# Second-order perturbation theory made rigorous with dressed annihilators: one C–C σ bond and one C–H σ bond of [HC≡C···CH₃···CN]⁻ with C1 1.56 Å from C5 and 3.70 Å from C8

The reacting complex [HC≡C···CH₃···CN]⁻, with C1 1.56 Å from C5 and 3.70 Å from C8, in a straight line. Bond lengths in Å: C1–H2 1.08. We keep 4 electrons in 4 localized RHF/6-31G* orbitals, and freeze the other 32. Filled in the mean field: 1 = σ(C1–H2), 2 = σ(C1–C5). Empty: 3 = σ*(C1–C5), 4 = σ*(C1–H2).

H = Σ h_pq E_pq + ½ Σ (pq|rs) (E_pq E_rs − δ_qr E_ps), where E_pq = a†_p↑ a_q↑ + a†_p↓ a_q↓. It is defined by these rounded integrals, in units of 10 millihartree, with h_pq = h_qp and (pq|rs) = (qp|rs) = (rs|pq). Any others are zero.
h11 = −202, h22 = −208, h33 = −127, h44 = −112, h12 = −14, h13 = −7, h14 = −15, h23 = −13, h24 = −5, h34 = −4
(11|11) = 70, (11|22) = 39, (11|33) = 44, (11|44) = 64, (22|22) = 68, (22|33) = 63, (22|44) = 39, (33|33) = 64, (33|44) = 44, (44|44) = 64
(12|12) = 1, (13|13) = 2, (14|14) = 16, (23|23) = 15, (24|24) = 1, (34|34) = 2
(11|12) = 2, (11|13) = 1, (11|23) = 9, (11|24) = 2, (11|34) = 1, (22|12) = 2, (22|13) = 3, (22|14) = 8, (22|23) = −3, (22|24) = 1, (22|34) = 1, (33|12) = 1, (33|13) = 2, (33|14) = 11, (33|23) = 1, (44|12) = 1, (44|14) = −2, (44|23) = 9, (44|24) = 2
(12|13) = 2, (12|14) = 1, (12|23) = 1, (12|24) = 1, (12|34) = 1, (13|14) = 1, (13|24) = 1, (13|34) = 2, (14|23) = 4, (14|34) = −1, (24|34) = 2

Proved bounds are rounded outwards, and the gaps between them come from the printed numbers. Means, estimates and other approximate numbers below are rounded one at a time, so a list of them can miss its exact total in the last digit, and one that shows as zero may just be small.

The aim is to bound the lowest energy E of 4 electrons from below. The plan, which follows Hastings, is to square operators that annihilate the ground state to first order in the repulsion. Write E12 for E_pq with p = 1 and q = 2, n1 = E11, T12 = E12 + E21, a1 = a_1↑ and |A|² = A†A.

## Normal order about the mean field

The mean-field determinant Φ = |2200⟩ has the energy −528, which is worked out below. Let i and j run over its filled orbitals and a and b over its empty ones, and count holes and excited electrons by x1 = 2 − n1, x2 = 2 − n2, x3 = n3 and x4 = n4. Then
H = −528 + F + V + V† + W,
where V = ½ Σ (ia|jb) E_ai E_bj excites two electrons:
V = E31² + E31E41 + E31E42 + 8 E41² + 4 E41E32 + 7.5 E32² + 0.5 E42²
W is the rest of the repulsion, written with operators X_pq (p ≤ q) that give zero on Φ: the de-excitations E_ia, the T_ij and T_ab, and δn_p, which is n_p less its value in Φ. It is Σ (pq|rs) X_pq† X_rs, with a factor ½ on each term in which neither X is a de-excitation. That leaves a one-electron operator F. It is the Fock operator, measured from Φ,
55 x1 + 63 x2 + 70 x3 + 77 x4 − 10 T12 − T13 − T24 − T34
less the self-repulsion that W gives to a single hole or excited electron, which is ½ Σ_k (ik|kj) or ½ Σ_c (ac|cb), summed over the orbitals on its own side:
F = 19.5 x1 + 28.5 x2 + 37 x3 + 44 x4 − 8 T12 − T13 − T24 − T34

## A trial state

H is small enough to diagonalize numerically, so we use the ground state and its energy to choose a short trial state, allowing up to seven configurations and 26 determinants in all. For an upper bound, mix these configurations, where |↑2↓0⟩ means a†_1↑ a†_2↑ a†_2↓ a†_3↓ acting on the vacuum, and so on:
φ1 = |2200⟩
φ2 = |0202⟩
φ3 = |2020⟩
φ4 = |↑↑↓↓⟩ − 2|↑↓↑↓⟩ + |↑↓↓↑⟩ + |↓↑↑↓⟩ − 2|↓↑↓↑⟩ + |↓↓↑↑⟩
φ5 = |0022⟩
φ6 = |0220⟩
φ7 = |↑2↓0⟩ − |↓2↑0⟩
The determinant |2200⟩ has the energy −2·202 − 2·208 + 70 + 68 + 4·39 − 2·1 = −528. By the Slater–Condon rules, the lower triangle of ⟨φi|H + 528|φj⟩ is
φ1: 0
φ2: 16, 174
φ3: 15, 0, 176
φ4: 24, 18, 18, 2232
φ5: 0, 15, 16, 24, 350
φ6: 2, 2, 1, −6, 1, 212
φ7: −2, −2, −2, −6, 0, 0, 170
Take ψ = 100 φ1 − 9 φ2 − 8 φ3 − φ4 + φ5 − φ6 + φ7. Then ⟨ψ|H + 528|ψ⟩ = −29922 and ⟨ψ|ψ⟩ = 10161, so E ≤ −528 − 29922/10161 ≤ −530.94.

For comparison, second-order perturbation theory lowers the energy by Σ (ia|jb)(2 (ia|jb) − (ib|ja))/(ε_a + ε_b − ε_i − ε_j). With the diagonal of the Fock matrix as ε, and one term for each set of orbitals, that is 4/250 + 2/257 + 52/265 + 256/264 + 225/266 + 1/280 ≈ 2.04. It is an estimate, and not a bound in either direction.

## Dropping the rest of the repulsion

W gives zero on Φ, so dropping it costs nothing at first order. But it has to be nonnegative, and the factor ½, or the rounding of the integrals, can spoil that. Here |E24|² has the coefficient 1, T34² has 1 and each of their cross terms 2, whose square is more than the product. Add a little of some |X|², and pay for that out of F, using |E_ia|² ≤ x_i + x_a, δn_p² ≤ 2 x_p, and T_pq² ≤ 2 x_p + 2 x_q for two filled or two empty orbitals. Where W has some to spare, it can give to F instead, because an integer q has q² ≥ ±q. We tune these amounts numerically for the best bound, together with the weights of the squares in the next section.

Since the δn add up to zero, δn4 can be eliminated, and an exact Cholesky factorization of the coefficients then shows that
W + 1.5 δn3² + 3.3 δn4² + T12² + 2.6|E13|² + 3.6|E24|² + 1.8 T34² − 5.3 δn1² − 2 δn2² ≥ 0.
The terms after W are at most −0.7 x1 + 3.6 x2 + 9.2 x3 + 13.8 x4, which comes out of F.

## Dressing the annihilators

To first order the ground state is (1 − ½ Σ t_iajb E_ai E_bj) Φ, for some amplitudes t. To that order it is annihilated by a_a + θ_a and by a_i† + θ_i, where
θ_a = Σ t_iajb a_i E_bj (summed over i, j, b) and θ_i = −Σ t_iajb a_a† E_bj (summed over a, j, b).
Square each of these with a weight w_p, and add its partner w_p |θ_p†|², and the same for spin down. The squares contain w_p x_p, which comes out of F. Their cross terms add up to exactly V + V† if
t_iajb = (ia|jb)/(w_i + w_a + w_j + w_b).
What remains is the anticommutator w_p (θ†θ + θθ†), in which the partner has cancelled the terms with six fermion operators. To bound it, expand θ = Σ c_m m, where each m is a different product of three operators that create holes or excited electrons. Each m†m + mm† is at most 1. If m and m′ have no factor in common, m† anticommutes with m′. If they share one or two factors, their cross terms are at most ½ |c c′| or |c c′| times the number of holes and excited electrons in the spin orbitals that they don't share.

The constants add up to the second-order formula with w_a in place of ε_a and −w_i in place of ε_i, so the weights should be as large as F allows. Its coefficients of x, after paying for W, are (20.2, 24.9, 27.8, 30.2). There are as many holes as excited electrons, so a chemical potential can move any amount from one side to the other. Only the sums w_i + w_a matter, and the tightest limit is about w1 + w3 ≤ 48. It can be worth exceeding a limit, but then the leftover one-electron operator goes negative, and that is paid for below. To avoid that, some must also be kept back for the cross terms, and a term b T_pq between two filled or two empty orbitals needs the amounts kept back from them to have a product of about b² or more. We alternate between tuning and adjusting what is kept back for the cross terms, and stop after three adjustments. Tuning the weights numerically, together with the changes to W, gives
w1 = 18, w2 = 20, w3 = 18, w4 = 20
The second-order formula then gives 4/72 + 2/74 + 52/76 + 256/76 + 225/76 + 1/80 ≈ 7.11.
With Σ for the sum over the two spins, and rounding up,
θ1 = −(2/72) a3†E31 − (1/74) a3†E41 − (1/76) a3†E42 − (1/74) a4†E31 − (16/76) a4†E41 − (4/76) a4†E32
18 Σ (θ1†θ1 + θ1θ1†) ≤ 1.8 + 0.26 x1 + 0.3 x2 + 0.51 x3 + 0.49 x4
θ2 = −(4/76) a3†E41 − (15/76) a3†E32 − (1/76) a4†E31 − (1/80) a4†E42
20 Σ (θ2†θ2 + θ2θ2†) ≤ 1.75 + 0.28 x1 + 0.23 x2 + 0.3 x3 + 0.33 x4
θ3 = (2/72) a1E31 + (1/74) a1E41 + (1/76) a1E42 + (4/76) a2E41 + (15/76) a2E32
18 Σ (θ3†θ3 + θ3θ3†) ≤ 1.6 + 0.39 x1 + 0.36 x2 + 0.23 x3 + 0.28 x4
θ4 = (1/74) a1E31 + (16/76) a1E41 + (4/76) a1E32 + (1/76) a2E31 + (1/80) a2E42
20 Σ (θ4†θ4 + θ4θ4†) ≤ 1.97 + 0.34 x1 + 0.37 x2 + 0.36 x3 + 0.3 x4

Subtracting all this leaves the one-electron operator
0.93 x1 + 3.64 x2 + 8.4 x3 + 8.8 x4 − 8 T12 − T13 − T24 − T34
It is zero in Φ. Filling the lowest eigenvectors of its matrix, with their eigenvalues bounded in exact arithmetic, shows that it is never below −0.63. Hence
E ≥ −528 − 1.8 − 1.75 − 1.6 − 1.97 − 0.63 = −535.75

The lower bound is at most 4.81 below the upper bound. Evaluating each nonnegative part in ψ shows where that slack lies.

| part | slack |
| --- | --- |
| the squares of the dressed operators | 2.49 |
| their partners | 0.06 |
| the bounds on the anticommutators | 0.10 |
| the dropped W, and the bounds on the terms added to it | 1.23 |
| the leftover one-electron operator | 0.93 |

We also tried keeping parts of |E14|² and |E23|² back from W and dressing them too, but that raised the bound by only about 0.14, so we stay with the simpler proof. For such a try we roughly estimate each de-excitation's gain, and take up to four, in the order of their orbitals, from those whose estimates are over 8% of the largest.

## Result

So −535.75 ≤ E ≤ −530.94 is proved for this Hamiltonian. The window is 4.81 wide (about 48 millihartree), against the 2.94 by which the upper bound lies below the mean-field determinant. Diagonalizing in floating point gives E ≈ −531.01, which isn't part of the proof.

# The same method for 4 electrons in 4 orbitals of [HC≡C···CH₃···CN]⁻ with C1 2.72 Å from C5 and 1.62 Å from C8

The reacting complex [HC≡C···CH₃···CN]⁻, with C1 2.72 Å from C5 and 1.62 Å from C8, in a straight line. Bond lengths in Å: C1–H2 1.08. We keep 4 electrons in 4 localized RHF/6-31G* orbitals, and freeze the other 32. Filled in the mean field: 1 = σ(C1–H2), 2 = sp(C5). Empty: 3 = σ*(C1–C8), 4 = σ*(C1–H2).

H = Σ h_pq E_pq + ½ Σ (pq|rs) (E_pq E_rs − δ_qr E_ps), where E_pq = a†_p↑ a_q↑ + a†_p↓ a_q↓. It is defined by these rounded integrals, in units of 10 millihartree, with h_pq = h_qp and (pq|rs) = (qp|rs) = (rs|pq). Any others are zero.
h11 = −173, h22 = −127, h33 = −66, h44 = −81, h12 = −1, h13 = 2, h14 = −1, h23 = −1, h34 = 1
(11|11) = 70, (11|22) = 24, (11|33) = 45, (11|44) = 64, (22|22) = 61, (22|33) = 22, (22|44) = 23, (33|33) = 62, (33|44) = 45, (44|44) = 64
(13|13) = 3, (14|14) = 16, (23|23) = 1, (34|34) = 2
(11|12) = −2, (11|13) = 1, (11|23) = −2, (11|34) = 1, (22|12) = 1, (22|13) = −2, (22|23) = 5, (22|24) = 1, (22|34) = −1, (33|12) = −1, (33|13) = 2, (33|14) = 11, (33|23) = −3, (33|34) = 1, (44|12) = −1, (44|14) = −2, (44|23) = −2
(13|34) = 2, (14|23) = −1

The aim is to bound the lowest energy E of 4 electrons from below.

## Normal order about the mean field

The mean-field determinant Φ = |2200⟩ has the energy −373, which is worked out below. Let i and j run over its filled orbitals and a and b over its empty ones, and count holes and excited electrons by x1 = 2 − n1, x2 = 2 − n2, x3 = n3 and x4 = n4. Then
H = −373 + F + V + V† + W,
where V = ½ Σ (ia|jb) E_ai E_bj excites two electrons:
V = 1.5 E31² + 8 E41² − E41E32 + 0.5 E32²
W is the rest of the repulsion, written with operators X_pq (p ≤ q) that give zero on Φ: the de-excitations E_ia, the T_ij and T_ab, and δn_p, which is n_p less its value in Φ. That leaves a one-electron operator F. It is the Fock operator, measured from Φ,
55 x1 + 18 x2 + 64 x3 + 77 x4 − 2 T12 − T13 − T14 + T24 + T34
less the self-repulsion that W gives to a single hole or excited electron, which is ½ Σ_k (ik|kj) or ½ Σ_c (ac|cb), summed over the orbitals on its own side:
F = 20 x1 − 12.5 x2 + 32 x3 + 44 x4 − 2.5 T12 − T13 − T14 + T24 + 0.5 T34

## A trial state

H is small enough to diagonalize numerically, so we use the ground state and its energy to choose a short trial state, allowing up to seven configurations and 26 determinants in all. For an upper bound, mix these configurations, where |2↑0↓⟩ means a†_1↑ a†_1↓ a†_2↑ a†_4↓ acting on the vacuum, and so on:
φ1 = |2200⟩
φ2 = |0202⟩
φ3 = |0220⟩
φ4 = |2↑0↓⟩ − |2↓0↑⟩
φ5 = |↑2↓0⟩ − |↓2↑0⟩
The determinant |2200⟩ has the energy −2·173 − 2·127 + 70 + 61 + 4·24 = −373. By the Slater–Condon rules, the lower triangle of ⟨φi|H + 373|φj⟩ is
φ1: 0
φ2: 16, 174
φ3: 3, 2, 196
φ4: 2, 0, 0, 144
φ5: −2, 0, 0, 0, 160
Take ψ = 100 φ1 − 9 φ2 − φ3 − φ4 + φ5. Then ⟨ψ|H + 373|ψ⟩ = −15570 and ⟨ψ|ψ⟩ = 10086, so E ≤ −373 − 15570/10086 ≤ −374.54.

For comparison, second-order perturbation theory lowers the energy by Σ (ia|jb)(2 (ia|jb) − (ib|ja))/(ε_a + ε_b − ε_i − ε_j). With the diagonal of the Fock matrix as ε, and one term for each set of orbitals, that is 9/238 + 4/214 + 256/264 + 1/164 ≈ 1.03.

## Dropping the rest of the repulsion

W gives zero on Φ, so dropping it costs nothing at first order. But it has to be nonnegative, and the factor ½, or the rounding of the integrals, can spoil that. Here |E13|² has the coefficient 3, T34² has 1 and each of their cross terms 2, whose square is more than the product. Add a little of some |X|², and pay for that out of F, using |E_ia|² ≤ x_i + x_a, δn_p² ≤ 2 x_p, and T_pq² ≤ 2 x_p + 2 x_q for two filled or two empty orbitals. Where W has some to spare, it can give to F instead, because an integer q has q² ≥ ±q.

Since the δn add up to zero, δn4 can be eliminated, and an exact Cholesky factorization of the coefficients then shows that
W + 0.3 δn3² + 0.4 δn4² + 0.7 T12² + 2.4|E13|² + 3.8|E23|² + 0.6|E24|² − 7.6 δn2² ≥ 0.
The terms after W are at most 3.8 x1 − 1.8 x2 + 6.8 x3 + 1.4 x4, which comes out of F.

## Dressing the annihilators

The constants add up to the second-order formula with w_a in place of ε_a and −w_i in place of ε_i, so the weights should be as large as F allows. Its coefficients of x, after paying for W, are (16.2, −10.7, 25.2, 42.6). Only the sums w_i + w_a matter, and the tightest limit is about w2 + w3 ≤ 14.5. It can be worth exceeding a limit, but then the leftover one-electron operator goes negative, and that is paid for below. Tuning the weights numerically, together with the changes to W, gives
w1 = 30, w2 = 2.2, w3 = 2.2, w4 = 17
The second-order formula then gives 9/64.4 + 4/51.4 + 256/94 + 1/8.8 ≈ 3.05.
With Σ for the sum over the two spins, and rounding up,
θ1 = −(3/64.4) a3†E31 − (16/94) a4†E41 + (1/51.4) a4†E32
30 Σ (θ1†θ1 + θ1θ1†) ≤ 1.92 + 0.13 x1 + 0.14 x2 + 0.38 x3 + 0.37 x4
θ2 = (1/51.4) a3†E41 − (1/8.8) a3†E32
2.2 Σ (θ2†θ2 + θ2θ2†) ≤ 0.07 + 0.01 x1 + 0.01 x2 + 0.01 x3 + 0.01 x4
θ3 = (3/64.4) a1E31 − (1/51.4) a2E41 + (1/8.8) a2E32
2.2 Σ (θ3†θ3 + θ3θ3†) ≤ 0.07 + 0.02 x1 + 0.02 x2 + 0.01 x3 + 0.01 x4
θ4 = (16/94) a1E41 − (1/51.4) a1E32
17 Σ (θ4†θ4 + θ4θ4†) ≤ 1.02 + 0.06 x1 + 0.07 x2 + 0.07 x3 + 0.06 x4

Subtracting all this leaves the one-electron operator
−14.02 x1 − 13.14 x2 + 22.53 x3 + 25.15 x4 − 2.5 T12 − T13 − T14 + T24 + 0.5 T34
It is zero in Φ. Filling the lowest eigenvectors of its matrix, with their eigenvalues bounded in exact arithmetic, shows that it is never below −0.65. Hence
E ≥ −373 − 1.92 − 0.07 − 0.07 − 1.02 − 0.65 = −376.73

The lower bound is at most 2.19 below the upper bound.

| part | slack |
| --- | --- |
| the squares of the dressed operators | 0.89 |
| their partners | 0.02 |
| the bounds on the anticommutators | 0.04 |
| the dropped W, and the bounds on the terms added to it | 0.48 |
| the leftover one-electron operator | 0.76 |

We also tried keeping part of |E14|² back from W and dressing it too, but that raised the bound by only about 0.01, so we stay with the simpler proof.

## Result

So −376.73 ≤ E ≤ −374.54 is proved for this Hamiltonian. The window is 2.19 wide (about 22 millihartree), against the 1.54 by which the upper bound lies below the mean-field determinant. Diagonalizing in floating point gives E ≈ −374.59, which isn't part of the proof.

# The same method for 6 electrons in 5 orbitals of 2-azabutadiene with its C1–C2–N–C4 dihedral at 0°

2-azabutadiene (C₃H₅N, SMILES C=CN=C, with its heavy atoms numbered from the left), turned about its C2–N bond so that the dihedral C1–C2–N–C4 is 0° (from 52°). Bond lengths in Å: C1–C2 1.33; C2–N 1.38. We keep 6 electrons in 5 localized RHF/6-31G orbitals, and freeze the other 24. Filled in the mean field: 1 = σ(C2–N), 2 = sp(N), 3 = π(C1–C2). Empty: 4 = π*(C1–C2), 5 = σ*(C2–N).

H = Σ h_pq E_pq + ½ Σ (pq|rs) (E_pq E_rs − δ_qr E_ps), where E_pq = a†_p↑ a_q↑ + a†_p↓ a_q↓. It is defined by these rounded integrals, in units of 10 millihartree, with h_pq = h_qp and (pq|rs) = (qp|rs) = (rs|pq). Any others are zero.
h11 = −344, h22 = −275, h33 = −204, h44 = −183, h55 = −225, h12 = −15, h13 = 1, h14 = −1, h15 = 19, h25 = 10, h34 = 31, h45 = 1
(11|11) = 78, (11|22) = 52, (11|33) = 37, (11|44) = 40, (11|55) = 70, (22|22) = 74, (22|33) = 24, (22|44) = 26, (22|55) = 51, (33|33) = 44, (33|44) = 46, (33|55) = 38, (44|44) = 50, (44|55) = 42, (55|55) = 69
(12|12) = 3, (13|13) = 2, (14|14) = 2, (15|15) = 17, (25|25) = 3, (34|34) = 14, (35|35) = 1, (45|45) = 2
(11|12) = 1, (11|15) = −5, (11|25) = −4, (11|34) = −11, (22|12) = 4, (22|15) = −14, (22|34) = −5, (33|12) = −1, (33|15) = 7, (33|25) = −2, (44|12) = −1, (44|15) = 7, (44|25) = −2, (44|34) = −1, (55|12) = 1, (55|15) = −3, (55|25) = −3, (55|34) = −11
(12|15) = −2, (12|25) = −2, (13|14) = −1, (13|35) = 1, (13|45) = −2, (14|35) = −1, (14|45) = 2, (15|25) = −1, (15|34) = −4, (25|34) = 1, (35|45) = −2

The aim is to bound the lowest energy E of 6 electrons from below.

## Normal order about the mean field

The mean-field determinant Φ = |22200⟩ has the energy −1008, which is worked out below. Let i and j run over its filled orbitals and a and b over its empty ones, and count holes and excited electrons by x1 = 2 − n1, x2 = 2 − n2, x3 = 2 − n3, x4 = n4 and x5 = n5. Then
H = −1008 + F + V + V† + W,
where V = ½ Σ (ia|jb) E_ai E_bj excites two electrons:
V = E41² − E41E53 + 8.5 E51² − E51E52 − 4 E51E43 + 1.5 E52² + E52E43 + 7 E43² + 0.5 E53²
W is the rest of the repulsion, written with operators X_pq (p ≤ q) that give zero on Φ: the de-excitations E_ia, the T_ij and T_ab, and δn_p, which is n_p less its value in Φ. That leaves a one-electron operator F. It is the Fock operator, measured from Φ,
93 x1 + 52 x2 + 40 x3 + 25 x4 + 72 x5 − 12 T12 + T13 − T14 + T15 + T45
less the self-repulsion that W gives to a single hole or excited electron, which is ½ Σ_k (ik|kj) or ½ Σ_c (ac|cb), summed over the orbitals on its own side:
F = 51.5 x1 + 13.5 x2 + 17 x3 − x4 + 36.5 x5 − 9.5 T12 + T13 − T14 + T15 + T45

## A trial state

H is small enough to diagonalize numerically, so we use the ground state and its energy to choose a short trial state, allowing up to seven configurations and 26 determinants in all. For an upper bound, mix these configurations, where |↑↓202⟩ means a†_1↑ a†_2↓ a†_3↑ a†_3↓ a†_5↑ a†_5↓ acting on the vacuum, and so on:
φ1 = |22200⟩
φ2 = |22020⟩
φ3 = |02202⟩
φ4 = |↑2↑↓↓⟩ − 2|↑2↓↑↓⟩ + |↑2↓↓↑⟩ + |↓2↑↑↓⟩ − 2|↓2↑↓↑⟩ + |↓2↓↑↑⟩
φ5 = |02022⟩
φ6 = |20202⟩
φ7 = |↑↓202⟩ − |↓↑202⟩
The determinant |22200⟩ has the energy −2·344 − 2·275 − 2·204 + 78 + 74 + 44 + 4·52 + 4·37 + 4·24 − 2·3 − 2·2 = −1008. By the Slater–Condon rules, the lower triangle of ⟨φi|H + 1008|φj⟩ is
φ1: 0
φ2: 14, 68
φ3: 17, 0, 231
φ4: −24, −12, −12, 1962
φ5: 0, 17, 14, −24, 301
φ6: 3, 0, 3, 0, 0, 193
φ7: 2, 0, −20, −6, 0, −26, 382
Take ψ = 200 φ1 − 39 φ2 − 15 φ3 + 2 φ4 + 3 φ5 − 3 φ6 − 2 φ7. Then ⟨ψ|H + 1008|ψ⟩ = −179703 and ⟨ψ|ψ⟩ = 41820, so E ≤ −1008 − 179703/41820 ≤ −1012.29.

For comparison, second-order perturbation theory lowers the energy by Σ (ia|jb)(2 (ia|jb) − (ib|ja))/(ε_a + ε_b − ε_i − ε_j). With the diagonal of the Fock matrix as ε, and one term for each set of orbitals, that is 4/236 + 52/230 + 289/330 + 2/289 + 4/189 + 9/248 + 196/130 + 1/224 ≈ 2.70.

## Dropping the rest of the repulsion

W gives zero on Φ, so dropping it costs nothing at first order. But it has to be nonnegative, and the factor ½, or the rounding of the integrals, can spoil that. Here |E35|² has the coefficient 1, T45² has 1 and each of their cross terms −2, whose square is more than the product. Add a little of some |X|², and pay for that out of F, using |E_ia|² ≤ x_i + x_a, δn_p² ≤ 2 x_p, and T_pq² ≤ 2 x_p + 2 x_q for two filled or two empty orbitals. Where W has some to spare, it can give to F instead, because an integer q has q² ≥ ±q.

Since the δn add up to zero, δn5 can be eliminated, and an exact Cholesky factorization of the coefficients then shows that
W + 0.4 T12² + 0.5|E14|² + 5.4|E15|² + 1.1|E25|² + 1.5|E35|² + 1.4 T45² − 4.1 δn2² − 0.6 δn4² − 0.8 δn5² ≥ 0.
The terms after W are at most 6.7 x1 − 2.2 x2 + 1.5 x3 + 2.7 x4 + 10 x5, which comes out of F.

## Dressing the annihilators

The constants add up to the second-order formula with w_a in place of ε_a and −w_i in place of ε_i, so the weights should be as large as F allows. Its coefficients of x, after paying for W, are (44.8, 15.7, 15.5, −3.7, 26.5). Only the sums w_i + w_a matter, and the tightest limit is about w3 + w4 ≤ 11.8. It can be worth exceeding a limit, but then the leftover one-electron operator goes negative, and that is paid for below. Tuning the weights numerically, together with the changes to W, gives
w1 = 21, w2 = 0.1, w3 = 7.8, w4 = 0.1, w5 = 26
The second-order formula then gives 4/42.2 + 52/54.9 + 289/94 + 2/73.1 + 4/34 + 9/52.2 + 196/15.8 + 1/67.6 ≈ 16.85.
With Σ for the sum over the two spins, and rounding up,
θ1 = −(2/42.2) a4†E41 + (1/54.9) a4†E53 − (17/94) a5†E51 + (1/73.1) a5†E52 + (4/54.9) a5†E43
21 Σ (θ1†θ1 + θ1θ1†) ≤ 1.84 + 0.41 x1 + 0.08 x2 + 0.48 x3 + 0.67 x4 + 0.6 x5
θ2 = (1/73.1) a5†E51 − (3/52.2) a5†E52 − (1/34) a5†E43
0.1 Σ (θ2†θ2 + θ2θ2†) ≤ 0.01 + 0.01 x1 + 0.01 x2 + 0.01 x3 + 0.01 x4 + 0.01 x5
θ3 = (4/54.9) a4†E51 − (1/34) a4†E52 − (14/15.8) a4†E43 + (1/54.9) a5†E41 − (1/67.6) a5†E53
7.8 Σ (θ3†θ3 + θ3θ3†) ≤ 12.42 + 0.6 x1 + 0.26 x2 + 0.72 x3 + 0.85 x4 + 0.9 x5
θ4 = (2/42.2) a1E41 − (1/54.9) a1E53 − (4/54.9) a3E51 + (1/34) a3E52 + (14/15.8) a3E43
0.1 Σ (θ4†θ4 + θ4θ4†) ≤ 0.16 + 0.02 x1 + 0.01 x2 + 0.02 x3 + 0.01 x4 + 0.02 x5
θ5 = (17/94) a1E51 − (1/73.1) a1E52 − (4/54.9) a1E43 − (1/73.1) a2E51 + (3/52.2) a2E52 + (1/34) a2E43 − (1/54.9) a3E41 + (1/67.6) a3E53
26 Σ (θ5†θ5 + θ5θ5†) ≤ 2.45 + 1.08 x1 + 0.67 x2 + 0.74 x3 + 0.63 x4 + 0.47 x5

Subtracting all this leaves the one-electron operator
21.68 x1 + 14.57 x2 + 5.73 x3 − 5.97 x4 − 1.5 x5 − 9.5 T12 + T13 − T14 + T15 + T45
It is zero in Φ. Filling the lowest eigenvectors of its matrix, with their eigenvalues bounded in exact arithmetic, shows that it is never below −1.47. Hence
E ≥ −1008 − 1.84 − 0.01 − 12.42 − 0.16 − 2.45 − 1.47 = −1026.35

The lower bound is at most 14.06 below the upper bound.

| part | slack |
| --- | --- |
| the squares of the dressed operators | 9.15 |
| their partners | 0.49 |
| the bounds on the anticommutators | 0.42 |
| the dropped W, and the bounds on the terms added to it | 2.32 |
| the leftover one-electron operator | 1.68 |

## Dressing the de-excitations too

The squares would vanish on the ground state, to first order, if their amplitudes were right. But moving the pair from 3 to 4 has t ≈ 0.89, against 0.20 in ψ, because its denominator is too small. The dropped W contains (ia|ia) |E_ia|², which repels the state in which both electrons have moved from i to a. So keep a part k |E_ia|² back from W, and dress it as well. Between the occupations (2, 0) and (0, 2) of i and a, |E_ia|² + t (E_ai² + E_ia²) + 2t² is at least the square 2 (t, 1)ᵀ(t, 1), and elsewhere it is nonnegative. That adds 2k to the denominator D = 2 w_i + 2 w_a of this one amplitude. If all of K = (ia|ia) could be kept, the gain would be K²/D − K²/(D + 2K).

| i → a | K | D | estimated gain |
| --- | --- | --- | --- |
| 1 → 4 | 2 | 42.2 | 0.01 |
| 1 → 5 | 17 | 94 | 0.82 |
| 2 → 5 | 3 | 52.2 | 0.02 |
| 3 → 4 | 14 | 15.8 | 7.93 |
| 3 → 5 | 1 | 67.6 | 0.00 |

But the more is kept, the more it costs to keep the rest of W nonnegative. In this step we consider only the de-excitations whose estimated gains are over 8% of the largest, and at most the first four of those. Try it for 1 → 5 and 3 → 4. Tuning everything again keeps little or nothing for 1 → 5, so leave that one out and tune once more. That gives k = 3.2 for 3 → 4.

Since the δn add up to zero, δn5 can be eliminated, and an exact Cholesky factorization of the coefficients then shows that
W − 3.2|E34|² + 0.5 δn3² + 0.5 δn5² + 0.6 T12² + 0.5|E14|² + 11|E15|² + 1.8|E25|² + 1.5|E35|² + 1.4 T45² − 1.1 δn1² − 8 δn2² − 1.1 δn4² ≥ 0.
Apart from those kept back, the terms after W are at most 11.6 x1 − 5 x2 + 2.5 x3 + 2.2 x4 + 18.1 x5, which comes out of F.

The weights from the same tuning are
w1 = 18, w2 = 0.1, w3 = 6.6, w4 = 0.1, w5 = 19
for which the second-order formula gives 4/36.2 + 52/43.7 + 289/74 + 2/56.1 + 4/25.8 + 9/38.2 + 196/19.8 + 1/51.2 ≈ 15.55.
With the new denominators in the θ,
18 Σ (θ1†θ1 + θ1θ1†) ≤ 2.52 + 0.55 x1 + 0.11 x2 + 0.65 x3 + 0.88 x4 + 0.8 x5
0.1 Σ (θ2†θ2 + θ2θ2†) ≤ 0.01 + 0.01 x1 + 0.01 x2 + 0.01 x3 + 0.01 x4 + 0.01 x5
6.6 Σ (θ3†θ3 + θ3θ3†) ≤ 6.83 + 0.56 x1 + 0.27 x2 + 0.63 x3 + 0.75 x4 + 0.83 x5
0.1 Σ (θ4†θ4 + θ4θ4†) ≤ 0.11 + 0.02 x1 + 0.01 x2 + 0.02 x3 + 0.01 x4 + 0.02 x5
19 Σ (θ5†θ5 + θ5θ5†) ≤ 2.92 + 1.31 x1 + 0.84 x2 + 0.89 x3 + 0.75 x4 + 0.55 x5
3.2 (|E34|² + (14/19.8)(E43² + E34²)) ≥ −3.2

Subtracting all this leaves the one-electron operator
19.45 x1 + 17.16 x2 + 5.7 x3 − 5.7 x4 − 2.81 x5 − 9.5 T12 + T13 − T14 + T15 + T45
It is zero in Φ. Filling the lowest eigenvectors of its matrix, with their eigenvalues bounded in exact arithmetic, shows that it is never below −1.25. Hence
E ≥ −1008 − 2.52 − 0.01 − 6.83 − 0.11 − 2.92 − 3.2 − 1.25 = −1024.84

The lower bound is at most 12.55 below the upper bound.

| part | slack |
| --- | --- |
| the squares of the dressed operators | 6.32 |
| their partners | 0.29 |
| the bounds on the anticommutators | 0.48 |
| the dressed E34 | 1.74 |
| the dropped W, and the bounds on the terms added to it | 2.28 |
| the leftover one-electron operator | 1.43 |
| rounding of the total and of the rows above | 0.01 |

## Result

So −1024.84 ≤ E ≤ −1012.29 is proved for this Hamiltonian. The window is 12.55 wide (about 126 millihartree), against the 4.29 by which the upper bound lies below the mean-field determinant. Diagonalizing in floating point gives E ≈ −1012.38, which isn't part of the proof.